The magnetization curve of a spin-(½, ½, 1) Heisenberg strip with three sites, four squares and eight hexagons per cell

Each cell n ∈ ℤ has spins aₙ, bₙ and cₙ of lengths ½, ½ and 1 (ħ = 1), and

H = H₀ − h Sᶻ_total, with H₀ = Σₙ [aₙ·bₙ + aₙ·cₙ + aₙ·aₙ₊₁ + bₙ·bₙ₊₁ + bₙ·cₙ₊₁ + cₙ·aₙ₊₂].

Bound M, the ground state's Sᶻ per cell, for h ≥ 0.

Bounds on energies, M and h are rounded outwards (lower ones down, upper ones up). Widths come from the printed bounds.

Let e(h) be the ground-state energy per cell. At h = 3.5, the translates of

K = a₂·b₂ + a₂·c₂ + a₂·a₃ + b₁·b₂ + b₁·c₂ + c₁·a₃ − 1.8 aᶻ₂ − 1.7 aᶻ₃ − 2.2 bᶻ₁ − 1.3 bᶻ₂ − 1.4 cᶻ₁ − 2.1 cᶻ₂

add up to H. The lowest sectors of K begin at −5.181 for total Sᶻ = 1 (30 states), −5.779004 for 2 (17), −5.773 for 3 (6) and −4.75 for 4 (1). So e(3.5) ≥ −5.780.

Below, L ≤ e comes in the same way from clusters of up to ten spins, with optimized weights. These are separate certificates, which are not printed, and L(3.5) = −5.536 improves on the bound from K. A matrix-product state with ⟨H₀⟩ ≤ ε and magnetization m (both rounded safely) gives e ≤ U = ε − hm, rounded up. Reversing all spins shows that M ≥ 0 for h > 0. A ground state at h is a trial state at h′, so (h′ − h)M ≤ U(h) − L(h′), and the best h′ on each side gives the last column. A cluster certificate proves M = 2 for h > 5.354.

h | ε | m | U | L | proved M
0 | −2.8663 | 0 | −2.8663 | −3.026 | within ±0.43
0.5 | −2.8038 | 0.239 | −2.9233 | −3.096 | 0 to 0.66
1 | −2.624 | 0.4808 | −3.1048 | −3.295 | 0.07 to 0.87
1.5 | −2.3711 | 0.6843 | −3.3975 | −3.58 | 0.30 to 1.02
2 | −2.0627 | 0.861 | −3.7847 | −3.971 | 0.48 to 1.17
2.5 | −1.6993 | 1.0227 | −4.256 | −4.408 | 0.67 to 1.28
3 | −1.2627 | 1.1815 | −4.8072 | −4.953 | 0.83 to 1.44
3.5 | −0.7446 | 1.3409 | −5.4377 | −5.536 | 1.02 to 1.55
4 | −0.1562 | 1.4978 | −6.1474 | −6.241 | 1.22 to 1.68
4.5 | 0.4823 | 1.6481 | −6.9341 | −6.984 | 1.39 to 1.82
5 | 1.1996 | 1.799 | −7.7954 | −7.846 | 1.62 to 1.91
5.5 | 2.25 | 2 | −8.75 | −8.75 | 2

The trial magnetization rises at every step of this grid until it saturates.

At h = 2.5, the rows 1.5 and 3.5 give (−3.58 + 4.256)/1 ≤ M ≤ (−4.256 + 5.536)/1. That interval depends on the cluster (a run of sites in the order a₁, b₁, c₁, a₂, …) as follows. The row b₁…a₃ beats the −5.780 of K on the same cluster, because K has simple weights in place of the optimal ones.

best of up to three clusters of each length, by the sum of both L | L(1.5) | L(3.5) | M(2.5) | width, as a part of saturation | time
b₁…a₃ | −4.179 | −5.778 | 0.07 to 1.53 | 73% | 0.1 s
c₁…c₃ | −3.796 | −5.691 | 0.46 to 1.44 | 49% | 0.3 s
c₁…a₄ | −3.721 | −5.628 | 0.53 to 1.38 | 43% | 0.6 s
b₁…a₄ | −3.605 | −5.594 | 0.65 to 1.34 | 35% | 2 s
first table (up to 10 spins) | −3.58 | −5.536 | 0.67 to 1.28 | 31% | 4 s

The rounded table can't prove an exactly flat plateau, but it limits how wide one can be. A state of magnetization M has ⟨H₀⟩ ≥ L + hM for every row of the first table. To be a ground state it must lie at or below every trial energy, which is possible only between the fields listed here for chosen values of M.

M | ⟨H₀⟩ ≥ | lowest h | highest h
0 | −3.026 | 0 | (−2.624 + 3.026)/0.4808 ≤ 0.84
1 | −1.908 | (−1.908 + 2.3711)/(1 − 0.6843) ≥ 1.46 | (−0.7446 + 1.908)/(1.3409 − 1) ≤ 3.42